Completing the square for a well between two plateaus

(a) A particle on the line has H = −d²/dx² + V with V = 60 tanh⁴x − tanh x (ħ²/2m = 1). E₀ is its lowest energy. Bound E₀ from below by factorizing H, and from above by a trial state.
(b) As in (a), with V = 60 tanh⁴x − 4 tanh x.
(c) As in (a), with V = 60 tanh⁴x − 9 tanh x.

Bounds are rounded outwards (lower ones down, upper ones up). Gaps, and the percentages by which bounds miss, come from the rounded numbers as printed.

(a) Put t = tanh x ∈ (−1, 1), so that t′ = 1 − t² and V = 60t⁴ − t, which tends to 61 on the left and 59 on the right.

For real W(x), integrating ‖ψ′ + Wψ‖² by parts gives H = A†A + U, with A = d/dx + W and U = V + W′ − W². As A†A ≥ 0, E₀ ≥ inf U, and a number lies under U if the difference can be written with no negative term.

With W = at, U = 60t⁴ − (a² + a)t² − t + a, and inf U is largest near a = 3.32. For W = 3t,
  W′ = 3 − 3t² and W² = 9t²
  U = 60t⁴ − 12t² − t + 3
  U − 2 = 60t⁴ − 12t² − t + 1 = (t − 1/3)²[60(t + 1/3)² + 4/3] + (1/9)(1 − t) ≥ 0
so E₀ ≥ 2.

With W = bt³ + at, U = −b²t⁶ + (−2ab − 3b + 60)t⁴ + (−a² − a + 3b)t² − t + a, and inf U is largest near a = 3.31 and b = 4.18. For W = 4t³ + 10t/3,
  W′ = −12t⁴ + 26t²/3 + 10/3 and W² = 16t⁶ + 80t⁴/3 + 100t²/9
  U = −16t⁶ + 64t⁴/3 − 22t²/9 − t + 10/3
  U − 89/30 = −16t⁶ + 64t⁴/3 − 22t²/9 − t + 11/30 = (t − 1/3)²[(t + 1/3)²[16(t + 1)(1 − t) + 16/9] + 301/1242] + (605/414)(t − 142/495)² ≥ 0
so E₀ ≥ 89/30 > 2.966.

Upper bound. The mean energy of any trial state is at least E₀. Take ψ = φ = sech⁵x, so that ψ′/φ = −5t. Averaging over the normalized φ², (n + 10)⟨tⁿ⁺¹⟩ = n⟨tⁿ⁻¹⟩, so ⟨t⟩ = 0, ⟨t²⟩ = 1/11 and ⟨t⁴⟩ = 3/143. Then
  kinetic = ⟨25t²⟩ = 25/11
  potential = ⟨60t⁴ − t⟩ = 180/143
and E₀ ≤ 25/11 + 180/143 = 505/143 < 3.532.

So 2.966 ≤ E₀ ≤ 3.532, a gap of 16% of the zero-point energy (3.58). Numerically (uncertified) E₀ ≈ 3.4602. On the same scale the lower bounds 2.000 and 2.966 miss it by 41% and 14%, and the upper by 2.0%. In the numerical state, and for the last W, ⟨A†A⟩ makes up 4% of E₀ − 89/30 and ⟨U − 89/30⟩ the other 96%.

(b) Put t = tanh x ∈ (−1, 1), so that t′ = 1 − t² and V = 60t⁴ − 4t, which tends to 64 on the left and 56 on the right.

With W = at, U = 60t⁴ − (a² + a)t² − 4t + a, and inf U is largest near a = 2.99. For W = 3t,
  W′ = 3 − 3t² and W² = 9t²
  U = 60t⁴ − 12t² − 4t + 3
  U − 5/6 = 60t⁴ − 12t² − 4t + 13/6 = 60(t² − 1/6)² + 8(t − 1/4)² ≥ 0
so E₀ ≥ 5/6 > 0.83.

With W = bt + a, U = 60t⁴ − (b² + b)t² − (2ab + 4)t + b − a², and inf U is largest near a = −0.549 and b = 3.64. For W = 4t − 1/2,
  W′ = 4 − 4t² and W² = 16t² − 4t + 1/4
  U = 60t⁴ − 20t² + 15/4
  U − 25/12 = 60t⁴ − 20t² + 5/3 = 60(t² − 1/6)² ≥ 0
so E₀ ≥ 25/12 > 2.08.

With W = kt³ + bt + a, U = −k²t⁶ + (−2bk − 3k + 60)t⁴ − 2akt³ + (−b² − b + 3k)t² − (2ab + 4)t + b − a², and inf U is largest near a = −0.500, b = 3.52 and k = 3.79. For W = 15t³/4 + 7t/2 − 1/2,
  W′ = −45t⁴/4 + 31t²/4 + 7/2 and W² = 225t⁶/16 + 105t⁴/4 − 15t³/4 + 49t²/4 − 7t/2 + 1/4
  U = −225t⁶/16 + 45t⁴/2 + 15t³/4 − 9t²/2 − t/2 + 13/4
  U − 74/25 = (t − 3/10)²[(t + 2/5)²[(t + 1)(135/8 − 225t/16) + 85/64] + (1/2)(t + 23/32)² + 227/10240] + t²/16 + (337/128000 − t/32000) ≥ 0
so E₀ ≥ 74/25 = 2.96.

Upper bound. Take ψ = φ = e^(x/2) sech⁵x, so that ψ′/φ = 1/2 − 5t. Averaging over the normalized φ², (n + 10)⟨tⁿ⁺¹⟩ = n⟨tⁿ⁻¹⟩ + ⟨tⁿ⟩, so ⟨t⟩ = 1/10, ⟨t²⟩ = 1/10 and ⟨t⁴⟩ = 1/40. Then
  kinetic = ⟨25t² − 5t + 1/4⟩ = 5/2 − 1/2 + 1/4 = 9/4
  potential = ⟨60t⁴ − 4t⟩ = 3/2 − 2/5 = 11/10
and E₀ ≤ 9/4 + 11/10 = 67/20 = 3.35.

So 2.96 ≤ E₀ ≤ 3.35, a gap of 9.6% of the zero-point energy (4.05). Numerically (uncertified) E₀ ≈ 3.284. On the same scale the lower bounds 0.83, 2.08 and 2.96 miss it by 61%, 30% and 8.0%, and the upper by 1.6%. In the numerical state, and for the last W, ⟨A†A⟩ makes up 5% of E₀ − 74/25 and ⟨U − 74/25⟩ the other 95%.

(c) Put t = tanh x ∈ (−1, 1), so that t′ = 1 − t² and V = 60t⁴ − 9t, which tends to 69 on the left and 51 on the right.

With W = at², U = (60 − a²)t⁴ − 2at³ + (2a − 9)t, and inf U is largest near a = 4.53. For W = 5t²,
  W′ = 10t − 10t³ and W² = 25t⁴
  U = 35t⁴ − 10t³ + t
  U + 1/8 = 35t⁴ − 10t³ + t + 1/8 = 35(t² − t/7 − 1/20)² + (39/14)(t + 7/78)² + 47/3120 ≥ 0
so E₀ ≥ −1/8 > −0.13.

With W = bt + a, U = 60t⁴ − (b² + b)t² − (2ab + 9)t + b − a², and inf U is largest near a = −1.10 and b = 4.09. For W = 4t − 1,
  W′ = 4 − 4t² and W² = 16t² − 8t + 1
  U = 60t⁴ − 20t² − t + 3
  U − 7/8 = 60t⁴ − 20t² − t + 17/8 = (t − 5/12)²[60(t + 5/12)² + 13/42] + (11/21)(t − 17/24)² ≥ 0
so E₀ ≥ 7/8 > 0.87.

Upper bound. Take ψ = φ = e^x·sech⁵x, so that ψ′/φ = 1 − 5t. Averaging over the normalized φ², (n + 10)⟨tⁿ⁺¹⟩ = n⟨tⁿ⁻¹⟩ + 2⟨tⁿ⟩, so ⟨t⟩ = 1/5, ⟨t²⟩ = 7/55 and ⟨t⁴⟩ = 27/715. Then
  kinetic = ⟨25t² − 10t + 1⟩ = 35/11 − 2 + 1 = 24/11
  potential = ⟨60t⁴ − 9t⟩ = 324/143 − 9/5 = 333/715
and E₀ ≤ 24/11 + 333/715 = 1893/715 < 2.65.

So 0.87 ≤ E₀ ≤ 2.65, a gap of 37% of the zero-point energy (4.81). Numerically (uncertified) E₀ ≈ 2.547. On the same scale the lower bounds −0.13 and 0.87 miss it by 56% and 35%, and the upper by 2.1%. In the numerical state, and for the last W, ⟨A†A⟩ makes up 13% of E₀ − 7/8 and ⟨U − 7/8⟩ the other 87%.